Band minimum with Raman-type spin–orbit coupling, in a square lattice with plane group p4gm

A spin-½ particle in the infinite plane has H = p² + p₁σy + 0.5 σz + V, where p₁ and p₂ are the components of −i∇ along ∇x and across it (on the side of ∇y), and

V = −2 C₁ + 1.5 C₂
C₁ = cos 2x cos 2y
C₂ = sin 3x sin 2y − sin 2x sin 3y

Lengths are in units of a/2π and energies of (2πħ/a)²/2m, for a square of side a. Reciprocal vectors G = (h, j) have integer entries, and |G|² = h² + j². Bound its least energy E₁ over all Bloch vectors.

Bounds are rounded outwards (lower ones down, upper ones up), and squared distances are rounded up. Percentages come from the printed numbers.

Term by term V ≥ −(2×1 + 1.5×2) = −5, and subdividing the cell proves V ≥ v = −3.11. First bound E₀, the least energy of p² + V, whose eigenfunction is positive and so fully symmetric.

function | t = p² | mean square
f₁ = 1 | 0 | 1
f₂ = cos 2x cos 2y | 8 | 1/4
f₃ = sin 3x sin 2y − sin 2x sin 3y | 13 | 1/2
f₄ = cos 4x + cos 4y | 16 | 1
f₅ = sin 4x sin y − sin x sin 4y | 17 | 1/2
f₆ = cos 4x cos 4y | 32 | 1/4
f₇ = sin 5x sin 4y − sin 4x sin 5y | 41 | 1/2

C₁f₁ = f₂
C₂f₁ = f₃
Vf₁ = −2 f₂ + 1.5 f₃
C₁f₂ = (1/4) f₁ + (1/4) f₄ + (1/4) f₆
C₂f₂ = −(1/4) f₅ + (1/4) f₇
Vf₂ = −0.5 f₁ − 0.5 f₄ − 0.375 f₅ − 0.5 f₆ + 0.375 f₇

Orthogonal to f₁ and f₂, p² + V ≥ t + v ≥ 2 − 3.11 = −1.11. So E = −1.111 is a lower bound if the Schur complement of p² + V − E on f₁ and f₂ is nonnegative. Each other function lowers that by at most the product of its couplings over t + v − E, which leaves [[a, b], [b, c]], with
a = 1.111 − 1.125/11.001 ≥ 1.0087
c = 2.27775 − 0.25/14.001 − 0.0703125/15.001 − 0.0625/30.001 − 0.0703125/39.001 ≥ 2.2513
b = −0.5
As a > 0 and ac ≥ b², E₀ ≥ −1.111. From above, f₁ + u f₂ has energy (−u + 2 u²)/(1 + 0.25 u²), and u = 0.25 gives E₀ ≤ −0.123. More functions give −0.2100 ≤ E₀ ≤ −0.2099.

Without V the least energy is min [p² − √(p² + 0.25)] = −0.5, so E₁ ≥ −3.610. Multiplying the minimizing spinor plane wave by that eigenfunction gives E₁ ≤ E₀ − 0.5 ≤ −0.709. Completing squares, H = (p₁ + 0.5σy)² + p₂² − 0.25 + 0.5σz + V. A gauge field, even a matrix one, can't bring the kinetic energy below that of the spinor's modulus, so this diamagnetic inequality gives E₁ ≥ E₀ − 0.25 − 0.5 ≥ −0.960. Or give a share s of p² to the spin terms and the rest to V, and add the two parts' least energies. These rows include the best of s = 0.1, 0.2, …, 0.9:

s | spin part ≥ | lattice part ≥ | E₁ ≥
0.3 | −0.909 | −0.299 | −1.208
0.5 | −0.625 | −0.415 | −1.040
0.7 | −0.533 | −0.683 | −1.216

V's symmetries that keep the two axes, with the spin turned to match and time reversed for each reflection, leave 1/4 of the zone, a quadrilateral with corners Γ = (0, 0), X = (1/2, 0), X′ = (0, 1/2) and M = (1/2, 1/2). Keep 354 spinor waves, and use H ≥ p² − |p| − 3.61 on the rest, with |p| ≥ |G| − max |k|, in a Schur complement at energy 0.5, to get a lower matrix. Cut the domain into cells, and let μ be the lower matrix's least eigenvalue at k, which is at most the lowest band there. For any point c, μ − |k − c|² is concave in k, so its least value at the corners bounds the whole cell. With rounded entries, eight triangles give E₁ ≥ −0.730:

corners | μ there | c | squared distance to c | least difference
Γ, (0, 1/4), (1/4, 1/4) | −0.721, −0.662, −0.657 | (0.06, 0.06) | 0.008, 0.040, 0.073 | −0.730
Γ, (1/8, 0), (1/8, 1/8) | −0.721, −0.720, −0.706 | (0.06, 0.01) | 0.004, 0.005, 0.018 | −0.725
(0, 1/4), X′, (1/4, 1/4) | −0.662, −0.488, −0.657 | (0.12, 0.25) | 0.015, 0.077, 0.017 | −0.677
(1/8, 0), (1/4, 0), (1/8, 1/8) | −0.720, −0.716, −0.706 | (0.17, 0.01) | 0.003, 0.007, 0.016 | −0.723
(1/8, 1/8), (1/4, 0), (1/4, 1/4) | −0.706, −0.716, −0.657 | (0.21, 0.04) | 0.015, 0.004, 0.046 | −0.721
(1/4, 0), X, (1/4, 1/4) | −0.716, −0.675, −0.657 | (0.29, 0.01) | 0.002, 0.045, 0.060 | −0.720
(1/4, 1/4), X′, M | −0.657, −0.488, −0.460 | (1/4, 1/4) | 0, 0.125, 0.125 | −0.657
(1/4, 1/4), X, M | −0.657, −0.675, −0.460 | (0.39, 0.11) | 0.040, 0.025, 0.165 | −0.700

Ritz's value at Γ gives E₁ ≤ −0.720476. The slack is the distance to the best upper bound, as a share of E₀ − E₁ ≈ 0.511. Now bisect the worst cell repeatedly, each half keeping its parent's bound if that is better. Here the corner values and distances aren't rounded.

method | E₁ ≥ | slack | time
diamagnetic | −0.960 | 47% | –
sharing, s = 0.5 | −1.040 | 63% | –
two triangles | −0.764 | 8.5% | 0.3 s
eight triangles | −0.7280 | 1.5% | 2.0 s
30 triangles | −0.720517 | 0.0080% | 7.6 s

So −0.720517 ≤ E₁ ≤ −0.720476. The spin terms gain between 1.02 and 1.03 times what they do without V. At other couplings:

spin–orbit terms times | E₀ − E₁ | without V | a near-best k
0.5 | [0.502, 0.503] | 0.500 | (0, 0)
1 | [0.510, 0.511] | 0.500 | (0, 0)
1.5 | [0.679, 0.680] | 0.674 | (0.34, 0)